The lowest level of charges 3 and 2 in a plane at R = 0.12, by local energies

In atomic units and in the 2D continuum, one electron has h = −∇²/2 − 3/r₁ − 2/r₂, with the two centres fixed 0.12 apart. Bound its lowest energy E.

Final and intermediate bounds are rounded outwards (lower ones down, upper ones up), with their coefficients and those of P rounded in the safe direction. Gaps come from the printed bounds.

1. The united atom. Giving the centres 3/5 and 2/5 of the kinetic energy makes h an average of two atoms of charge 5, whose lowest level here has n = 1/2: E ≥ −5²/(1/2) = −50.

2. Separation. Put ξ = (r₁ + r₂)/0.12, η = (r₂ − r₁)/0.12, x = (1 − η)/2 and ψ = (ξ + c)^σ·e^(βη − pξ)P(x), with σ = 0.6/(2p) − 1/2. Then hψ/ψ + 2p²/0.12² = (GP/P − f)/(2r₁r₂), where y = 1/(ξ + c),
f = σ[2pc + σ − 2(p(c² − 1) + c(σ − 1/2))y + (σ − 1)(c² − 1)y²] and GP = x(1 − x)(4(p² − β²)P + 4βP′ − P″) + (1 − 2x)((β − 0.12)P − (1/2)P′).
By Barta's inequality, P > 0 and GP ≥ P·max f prove that h is at least −2p²/R², with R the distance between the centres. P comes from the power series, and a polynomial is nonnegative on [0, 1] if its coefficients' running sums are.
At p = 0.534, σ = 0.6/1.068 − 1/2 ≈ 0.061798, and c = 1.3 gives f ≤ 0.0897 + 0.0249y − 0.0400y² ≤ 0.0936 for 0 < y ≤ 1/2.3.
With β = 0.2, P = 1 − 0.03x + 0.25x² has GP − 0.0936P = 0.0014 + 0.017032x + 0.41535728x² − 0.16542528x³ − 0.245156x⁴, with running sums 0.0014, 0.018432, 0.43378928, 0.268364, 0.023208.
So E ≥ −2·0.534²/0.12² = −39.605.
At p = 0.521, σ = 0.6/1.042 − 1/2 ≈ 0.075816, and c = 1.3 gives f ≤ 0.1085 + 0.0292y − 0.0483y² ≤ 0.1130 for 0 < y ≤ 1/2.3.
With β = 0.2, P = 1 − 0.066x + 0.216x² + 0.037x³ has GP − 0.1130P = 0.001142x + 0.001467576x² + 0.301484448x³ − 0.260431756x⁴ − 0.034253268x⁵, with running sums 0, 0.001142, 0.002609576, 0.304094024, 0.043662268, 0.009409.
So E ≥ −2·0.521²/0.12² ≥ −37.7002.
At p = 0.5148, σ = 0.6/1.0296 − 1/2 ≈ 0.082751, and c = 1.27 gives f ≤ 0.11506 + 0.03549y − 0.04652y² ≤ 0.12183 for 0 < y ≤ 1/2.27.
With β = 0.1, P = 1 − 0.2837x + 0.2343x² − 0.0155x³ + 0.0139x⁴ has GP − 0.12183P = 0.00002 + 0.000233331x + 0.000319464408x² − 0.00017018412x³ + 0.005833538232x⁴ + 0.008306239104x⁵ − 0.014179058624x⁶, with running sums 0.00002, 0.000253331, 0.000572795408, 0.000402611288, 0.00623614952, 0.014542388624, 0.00036333.
So E ≥ −2·0.5148²/0.12² = −36.8082.

3. The reverse inequality. If GP ≤ fP everywhere, ψ is a trial state with energy at most −2p²/0.12². With c = 1.27, p = 0.5098 gives f ≥ 0.122380 + 0.037189y − 0.049425y² ≥ 0.12238.
With β = 0.1, P = 1 − 0.28476x + 0.22716x² − 0.01649x³ + 0.01238x⁴ − 0.00037x⁵ has GP − 0.12238P = −0.0000157112x − 0.0000121862016x² − 0.0001046306128x³ + 0.000030055016x⁴ − 0.0003921247008x⁵ − 0.01201949804x⁶ + 0.0003698461392x⁷, with running sums 0, −0.0000157112, −0.0000278974016, −0.0001325280144, −0.0001024729984, −0.0004945976992, −0.0125140957392, −0.0121442496.
So E ≤ −2·0.5098²/0.12² ≤ −36.0966.

Result: −36.8082 ≤ E ≤ −36.0966. Relative to the trial state's total binding, 36.0966, the gaps are 38.5% (united atom), 9.7% (P of degree 2), 4.4% (P of degree 3) and 2.0% (P of degree 4). Numerical separation gives −36.7521 (uncertified), 0.0561 above the lower bound and 0.6555 below the upper. At p = 0.5148, the best functions of ξ and η would have max f ≈ 0.121639 and min GP/P ≈ 0.122424 (uncertified), where the proof has 0.12183 for both.
With the centres' own energy 6/0.12, the total lies between 13.1918 and 13.9034, at least 31.1918 above the separated limit −18.

Second case. One electron has h = −∇²/2 − 3/r₁ − 2/r₂, with the two centres fixed 0.23 apart.

1. The united atom. As in the last case.

2. Separation. Put ξ = (r₁ + r₂)/0.23, η = (r₂ − r₁)/0.23, x = (1 − η)/2 and ψ = (ξ + c)^σ·e^(βη − pξ)P(x), with σ = 1.15/(2p) − 1/2. Then hψ/ψ + 2p²/0.23² = (GP/P − f)/(2r₁r₂), where y = 1/(ξ + c),
f = σ[2pc + σ − 2(p(c² − 1) + c(σ − 1/2))y + (σ − 1)(c² − 1)y²] and GP = x(1 − x)(4(p² − β²)P + 4βP′ − P″) + (1 − 2x)((β − 0.23)P − (1/2)P′).
At p = 0.94, σ = 1.15/1.88 − 1/2 ≈ 0.11170, and c = 1 gives f ≤ 0.223 + 0.087y ≤ 0.267 for 0 < y ≤ 1/2.
With β = 0.3, P = 1 − 0.4x + 0.7x² has GP − 0.267P = 0.003 + 0.1332x + 0.43394x² + 1.71384x³ − 2.22208x⁴, with running sums 0.003, 0.1362, 0.57014, 2.28398, 0.0619.
So E ≥ −2·0.94²/0.23² = −17672/529 ≥ −33.4065.
At p = 0.891, σ = 1.15/1.782 − 1/2 ≈ 0.14534, and c = 1.15 gives f ≤ 0.3190 + 0.0351y − 0.0400y² ≤ 0.3268 for 0 < y ≤ 1/2.15.
With β = 0.3, P = 1 − 0.514x + 0.558x² − 0.02x³ + 0.097x⁴ has GP − 0.3268P = 0.0002 + 0.0027192x + 0.003962264x² − 0.003942272x³ + 0.440117528x⁴ − 0.149763692x⁵ − 0.273105828x⁶, with running sums 0.0002, 0.0029192, 0.006881464, 0.002939192, 0.44305672, 0.293293028, 0.0201872.
So E ≥ −2·0.891²/0.23² ≥ −30.0145.
At p = 0.887, σ = 1.15/1.774 − 1/2 ≈ 0.14825, and c = 1.15 gives f ≤ 0.3245 + 0.0352y − 0.0407y² ≤ 0.3322 for 0 < y ≤ 1/2.15.
With β = 0.4, P = 1 − 0.325x + 0.458x² + 0.071x³ + 0.093x⁴ + 0.032x⁵ has GP − 0.3322P = 0.0003 + 0.000791x − 0.0005633x² + 0.008004308x³ + 0.012936988x⁴ + 0.479145272x⁵ − 0.419811636x⁶ − 0.080226432x⁷, with running sums 0.0003, 0.001091, 0.0005277, 0.008532008, 0.021468996, 0.500614268, 0.080802632, 0.0005762.
So E ≥ −2·0.887²/0.23² ≥ −29.7456.
At p = 0.8836, σ = 1.15/1.7672 − 1/2 ≈ 0.15075, and c = 1.15 gives f ≤ 0.32909 + 0.03518y − 0.04128y² ≤ 0.33659 for 0 < y ≤ 1/2.15.
With β = 0.2, P = 1 − 0.7332x + 0.6573x² − 0.1538x³ + 0.1008x⁴ − 0.0065x⁵ + 0.0076x⁶ has GP − 0.33659P = 0.00001 + 0.000119628x + 0.000524003112x² − 0.00033474248x³ + 0.001263802176x⁴ + 0.000949575864x⁵ + 0.014974462368x⁶ + 0.005754241344x⁷ − 0.022518768384x⁸, with running sums 0.00001, 0.000129628, 0.000653631112, 0.000318888632, 0.001582690808, 0.002532266672, 0.01750672904, 0.023260970384, 0.000742202.
So E ≥ −2·0.8836²/0.23² ≥ −29.5180.

3. The reverse inequality. If GP ≤ fP everywhere, ψ is a trial state with energy at most −2p²/0.23². With c = 1.15, p = 0.8785 gives f ≥ 0.336102 + 0.035225y − 0.042134y² ≥ 0.33610.
With β = 0.2, P = 1 − 0.7322x + 0.64572x² − 0.15317x³ + 0.09634x⁴ − 0.00735x⁵ + 0.00659x⁶ − 0.00018x⁷ has GP − 0.33610P = −0.00001258x + 0.0000026302x² + 0.00000809508x³ − 0.00013944961x⁴ − 0.00010876901x⁵ + 0.00010269019x⁶ − 0.00019563894x⁷ − 0.01881892173x⁸ + 0.00052686882x⁹, with running sums 0, −0.00001258, −0.0000099498, −0.00000185472, −0.00014130433, −0.00025007334, −0.00014738315, −0.00034302209, −0.01916194382, −0.018635075.
So E ≤ −2·0.8785²/0.23² ≤ −29.1781.

Result: −29.5180 ≤ E ≤ −29.1781. Relative to the trial state's total binding, 29.1781, the gaps are 71.4% (united atom), 14.5% (P of degree 2), 2.9% (P of degree 4), 1.9% (P of degree 5) and 1.2% (P of degree 6). Numerical separation gives −29.4916 (uncertified). At p = 0.8836, the best functions of ξ and η would have max f ≈ 0.336472 and min GP/P ≈ 0.337309 (uncertified), where the proof has 0.33659 for both.
With the centres' own energy 6/0.23, the total lies between −3.4311 and −3.0911, at least 14.5689 above the separated limit −18.